Band bottom of a hexagonal array of antidots with space group P3̄1m

A particle in the infinite continuum has H = −∇²/(4π²) + V. The cell is spanned by two unit vectors 120° apart and a perpendicular one of length 0.8. With centres in fractional coordinates, V = 4 in balls of radius 0.18 centred at (0, 0.3, 0.35), (0, 0.7, 0.65), (0.3, 0, 0.35), (0.3, 0.3, 0.65), (0.7, 0, 0.65) and (0.7, 0.7, 0.35); and V = 0 elsewhere. Bound its least energy E₀.

Bounds are rounded outwards (lower ones down, upper ones up), and each term in a sum's upper bound is rounded up. Percentage widths come from the printed numbers.

The balls fill f = 6×(4π/3)×0.18³/(0.8×√3/2) ≈ 0.21156 of the cell. So ⟨V⟩ ≈ 0.8462, its variance is σ² ≈ 2.669, and 0 ≤ E₀ ≤ 0.847. Wave vectors are listed in the reciprocal basis, so exp(2πi G·r) is periodic for integers G = (h, j, l), and |G|² = (4/3)[h² + hj + j² + 1.171875l²]. The ground state is periodic, and every wave but the constant has kinetic energy t = |G|² ≥ 4/3. Temple's bound is ⟨V⟩ − σ²/(4/3 − ⟨V⟩) ≥ −4.64, no better than min V. Capping all those t at 4/3 lowers H to 4/3 + V minus 4/3 times the projector on the constant. So E is a lower bound if 4/3 + V − E is positive, with harmonic mean at least 4/3. At E = 0.22 that mean is 1/(0.21156/(4/3 + 3.78) + 0.78844/(4/3 − 0.22)) ≈ 1.3341.

The Fourier coefficients are V(G) = V f F S, where F = 3(sin x − x cos x)/x³ at x = 2π|G| × radius, and S is the mean of exp(−2πi G·r) over the centres. Let w sum |V(G)|² over a set of equivalent G, so that by Parseval the w total σ². Off the constant, H ≥ t, so by the Schur complement any E below 4/3 with Σ w/(t − E) ≤ ⟨V⟩ − E is a lower bound. Try E = 0.155, with F and w calculated from unrounded values:

G | count | t | x | F | S | w | w/(t − 0.155) ≤
(1, 0, 0) | 6 | 4/3 | 1.31 | 0.840 | 0.127 | 0.0491 | 0.0417
(0, 0, 1) | 2 | 1.5625 | 1.41 | 0.814 | −0.588 | 0.3278 | 0.2329
(1, 0, 1) | 12 | 139/48 | 1.92 | 0.675 | −0.075 | 0.0220 | 0.0081
(1, 1, 0) | 6 | 4 | 2.26 | 0.573 | −0.476 | 0.3198 | 0.0832
(2, 0, 0) | 6 | 16/3 | 2.61 | 0.465 | −0.206 | 0.0394 | 0.0077
(2, −1, 1) | 6 | 5.5625 | 2.67 | 0.447 | 0.951 | 0.7776 | 0.1439
(1, 1, 1) | 6 | 5.5625 | 2.67 | 0.447 | −0.392 | 0.132 | 0.0245
(0, 0, 2) | 2 | 6.25 | 2.83 | 0.398 | −0.309 | 0.0217 | 0.0036

The remaining 0.9796, or 37% of σ², has t ≥ 331/48 and adds at most 0.1454. The total, 0.6910, is under ⟨V⟩ − E ≥ 0.6912, so E₀ ≥ 0.155, which is worse than 0.22.

Now keep all waves below t = Λ, and write [g] for a function's matrix in them. Schur's bound subtracts ([V²] − [V]²)/(Λ − E) from [V]. Capping the kinetic energy at Λ replaces [V] by [1/(Λ + V − E)]⁻¹ − Λ + E, since a positive g is at least [1/g]⁻¹. Either way, E is a lower bound if t plus that matrix has no eigenvalue below E.

waves | Λ | Ritz (upper) | Schur | capped | width/(⟨V⟩ − E₀) | time
1 | 4/3 | 0.85 | −0.57 | 0.22 | 177% | 7 ms
21 | 4 | 0.63 | 0.20 | 0.39 | 67% | 9 ms
47 | 6.90 | 0.500 | 0.431 | 0.448 | 15% | 14 ms
149 | 14.1 | 0.497 | 0.466 | 0.471 | 7.3% | 54 ms
393 | 26.9 | 0.493 | 0.481 | 0.481 | 3.4% | 0.4 s
977 | 148/3 | 0.4898 | 0.4853 | 0.4855 | 1.2% | 4.0 s

So 0.4855 ≤ E₀ ≤ 0.4898. The table's percentages take ⟨V⟩ − E₀ as 0.3564. From 149 waves on, the width falls about as Λ^−1.4. The Ritz state has kinetic energy 0.22, and 6.8% of its weight in the balls, which fill 21%.

Second-order perturbation theory has Σw/t ≈ 0.0368 + 0.2098 + 0.0076 + 0.0800 + 0.0074 + 0.1398 + 0.0237 + 0.0035, plus at most 0.1421. Its energy, in [0.195, 0.338], is provably too low.

At other strengths:

V scaled by | ⟨V⟩ | capped, one wave | E₀ from 393 waves
−1 | −0.846 | −3.039 | [−1.565, −1.526]
0.25 | 0.212 | 0.127 | [0.1801, 0.1813]
1 | 0.846 | 0.220 | [0.481, 0.493]
4 | 3.385 | 0.264 | [0.811, 0.864]